Counting the bound states of the well e^(−r²) + 20e^(−16r²)

In the continuum in three dimensions, H = −∇² + V(r) (ħ = 1, mass ½), with V(r) = −200(e^(−r²) + 20e^(−16r²)). For E = 0, −800 and −2000, limit the number N(ℓ) of levels below E with angular momentum ℓ, and the total Σ(2ℓ + 1)N(ℓ).

Limits and their constants are rounded outwards to the digits shown (lower ones down, upper ones up), before being turned into whole counts. The tables' limits and the percentages come from the printed numbers.

In t = ln r, N(ℓ) counts the levels of −d²/dt² − q below −λ², where λ = ℓ + ½ and q = r²(E − V). At E = 0, q = 200r²(1 + 20e^(−15r²))e^(−r²), which peaks at r ≈ 0.27. As q ≤ 104.42 ≤ 10.5², only ℓ ≤ 9 can count (Hardy). Each nodal interval needs its own share of ∫q₊^p dt, where q₊ = max(q, 0) (Bargmann for p = 1, otherwise Glaser–Martin–Grosse–Thirring):
∫q₊ dt = 225, times 1/2, gives N ≤ 112.5/λ
∫q₊² dt = 9005625/578 ≈ 15581, times 3/16, gives N ≤ 2922/λ³
∫q₊⁴ dt ≈ 1.0274×10⁸, times 945/8192, gives N ≤ 11860000/λ⁷
∫√q₊ dt ≈ 31.487, times 2/π, gives N ≤ 20.05, as V is monotonic (Calogero–Cohn)
Solvable wells in t, with y ∝ r^b, give both limits. Pöschl and Teller's c + Ay/(1 + y)² has ⌈(√(A + b²/4) − 2√(λ² − c))/b − ½⌉ levels. A negative count means none. Interval arithmetic proves:
(a) Aimed at ℓ = 6, y = (r/0.26)^(5/2) allows q ≥ −6.98 + 440y/(1 + y)², so N ≥ ⌈7.905 − 4√(λ² + 6.98)/5⌉.
(b) Aimed at ℓ = 0, y = (r/0.26)² allows q ≥ −2.49 + 340y/(1 + y)², so N ≥ ⌈8.733 − √(λ² + 2.49)⌉.
(c) Aimed at ℓ = 6, y = (r/0.41)^(3/2) allows q ≤ 1.7 + 480y/(1 + y)², so N ≤ ⌈14.115 − 4√(λ² − 1.7)/3⌉ for λ² > 1.7.
(d) Aimed at ℓ = 0, y = (r/0.4)² allows q ≤ 800y/(1 + y)², so N ≤ ⌈13.651 − λ⌉.
The table has the three integral limits that depend on λ, which are to be rounded down, and the lettered ones, which are to be rounded up. Then come the range that all the limits prove, Calogero and Cohn's included, and the true N from a validated node count.
ℓ | p=1 | p=2 | p=4 | (a) | (b) | (c) | (d) | proved | N
0 | 225 | 23400 | 1520000000 | 5.75 | 7.07 | none | 13.16 | 8–14 | 10
1 | 75.0 | 866 | 695000 | 5.47 | 6.55 | 13.13 | 12.16 | 7–13 | 9
2 | 45.0 | 188 | 19500 | 4.99 | 5.77 | 11.28 | 11.16 | 6–12 | 8
3 | 32.2 | 68.2 | 1850 | 4.39 | 4.89 | 9.79 | 10.16 | 5–10 | 8
4 | 25.0 | 32.1 | 318 | 3.73 | 3.96 | 8.38 | 9.16 | 4–9 | 7
5 | 20.5 | 17.6 | 77.91 | 3.02 | 3.01 | 6.991 | 8.16 | 4–7 | 6
6 | 17.4 | 10.7 | 24.2 | 2.29 | 2.04 | 5.63 | 7.16 | 3–6 | 4
7 | 15.0 | 6.93 | 8.89 | 1.54 | 1.06 | 4.27 | 6.16 | 2–5 | 3
8 | 13.3 | 4.76 | 3.70 | 0.78 | 0.08 | 2.92 | 5.16 | 1–3 | 1
9 | 11.9 | 3.41 | 1.70 | 0.01 | −0.90 | 1.57 | 4.16 | 1 | 1
The total, 395, is bracketed by 8 + 21 + 30 + 35 + 36 + 44 + 39 + 30 + 17 + 19 = 279 and 14 + 39 + 60 + 70 + 81 + 77 + 78 + 75 + 51 + 19 = 564. For ℓ ≤ 9, Bargmann alone allows 2220, and all the integrals 977. Numerically, as λ rises from ½, N drops at λ ≈ 0.964, 2.342, 3.562, 4.629, 5.622, 6.459, 7.150, 7.913, 8.313 and 9.584. These have Σλ ≈ 56.538 and Σλ³ ≈ 2921.1, which are 50% and 99.97% of their Lieb–Thirring limits, 112.5 and 2922.

At E = −800, q = 200r²(−4 + e^(−r²) + 20e^(−16r²)), which peaks at r ≈ 0.21 and vanishes at 0.341. As q ≤ 60.29 ≤ 8.5², only ℓ ≤ 7 can count. The integrals are about 70.016, 2887.8, 7314500 and 13.685, so N ≤ 35.01/λ, 541.5/λ³, 843800/λ⁷ and 8.72.
Morse's c + A(2y − y²) has ⌈(√A − √(λ² − c))/|b| − ½⌉ levels.
(a) Aimed at ℓ = 5, y = (r/0.21)^(3/2) allows q ≥ −11.05 + 71(2y − y²), so N ≥ ⌈5.117 − 2√(λ² + 11.05)/3⌉.
(b) Aimed at ℓ = 0, y = (r/0.21)² allows q ≥ 60(2y − y²), so N ≥ ⌈3.372 − λ/2⌉.
(c) Aimed at ℓ = 5, y = (r/0.19)⁴ allows q ≤ 14.09 + 212y/(1 + y)², so N ≤ ⌈3.175 − √(λ² − 14.09)/2⌉ for λ² > 14.09.
(d) Aimed at ℓ = 0, y = (r/0.17)^(5/2) allows q ≤ 0.14 + 272y/(1 + y)², so N ≤ ⌈6.116 − 4√(λ² − 0.14)/5⌉.
ℓ | p=1 | p=2 | p=4 | (a) | (b) | (c) | (d) | proved | N
0 | 70.1 | 4340 | 109000000 | 2.87 | 3.12 | none | 5.86 | 4–6 | 4
1 | 23.4 | 161 | 49400 | 2.68 | 2.62 | none | 4.96 | 3–5 | 4
2 | 14.1 | 34.7 | 1390 | 2.34 | 2.12 | none | 4.14 | 3–5 | 3
3 | 10.1 | 12.7 | 132 | 1.89 | 1.62 | none | 3.34 | 2–4 | 3
4 | 7.78 | 5.95 | 22.6 | 1.38 | 1.12 | 1.94 | 2.53 | 2 | 2
5 | 6.37 | 3.26 | 5.55 | 0.83 | 0.62 | 1.17 | 1.73 | 1–2 | 1
6 | 5.39 | 1.98 | 1.73 | 0.24 | 0.12 | 0.53 | 0.93 | 1 | 1
7 | 4.67 | 1.29 | 0.64 | −0.36 | −0.38 | −0.07 | 0.13 | 0 | 0
The total, 94, is bracketed by 4 + 9 + 15 + 14 + 18 + 11 + 13 = 84 and 6 + 15 + 25 + 28 + 18 + 22 + 13 = 127.

At E = −2000, q = 200r²(−10 + e^(−r²) + 20e^(−16r²)), which peaks at r ≈ 0.15 and vanishes at 0.223. As q ≤ 22.2 ≤ 5.5², only ℓ ≤ 4 can count. The integrals are about 23.712, 355.31, 121010 and 7.7801, so N ≤ 11.86/λ, 66.63/λ³, 13960/λ⁷ and 4.96.
(a) Aimed at ℓ = 3, y = (r/0.15)^(3/2) allows q ≥ −12.9 + 35(2y − y²), so N ≥ ⌈3.444 − 2√(λ² + 12.9)/3⌉.
(b) Aimed at ℓ = 0, y = (r/0.15)² allows q ≥ 22(2y − y²), so N ≥ ⌈1.845 − λ/2⌉.
(c) Aimed at ℓ = 3, y = (r/0.14)⁴ allows q ≤ 5.38 + 72y/(1 + y)², so N ≤ ⌈1.680 − √(λ² − 5.38)/2⌉ for λ² > 5.38.
(d) Aimed at ℓ = 0, y = (r/0.11)³ allows q ≤ 0.18 + 124y/(1 + y)², so N ≤ ⌈3.246 − 2√(λ² − 0.18)/3⌉.
ℓ | p=1 | p=2 | p=4 | (a) | (b) | (c) | (d) | proved | N
0 | 23.8 | 534 | 1790000 | 1.02 | 1.59 | none | 3.07 | 2–4 | 2
1 | 7.91 | 19.8 | 818 | 0.84 | 1.09 | none | 2.29 | 2–3 | 2
2 | 4.75 | 4.27 | 22.9 | 0.52 | 0.59 | 1.22 | 1.61 | 1–2 | 1
3 | 3.39 | 1.56 | 2.17 | 0.10 | 0.09 | 0.37 | 0.93 | 1 | 1
4 | 2.64 | 0.74 | 0.38 | −0.40 | −0.41 | −0.24 | 0.26 | 0 | 0
The total, 20, is bracketed by 2 + 6 + 5 + 7 = 20 and 4 + 9 + 10 + 7 = 30.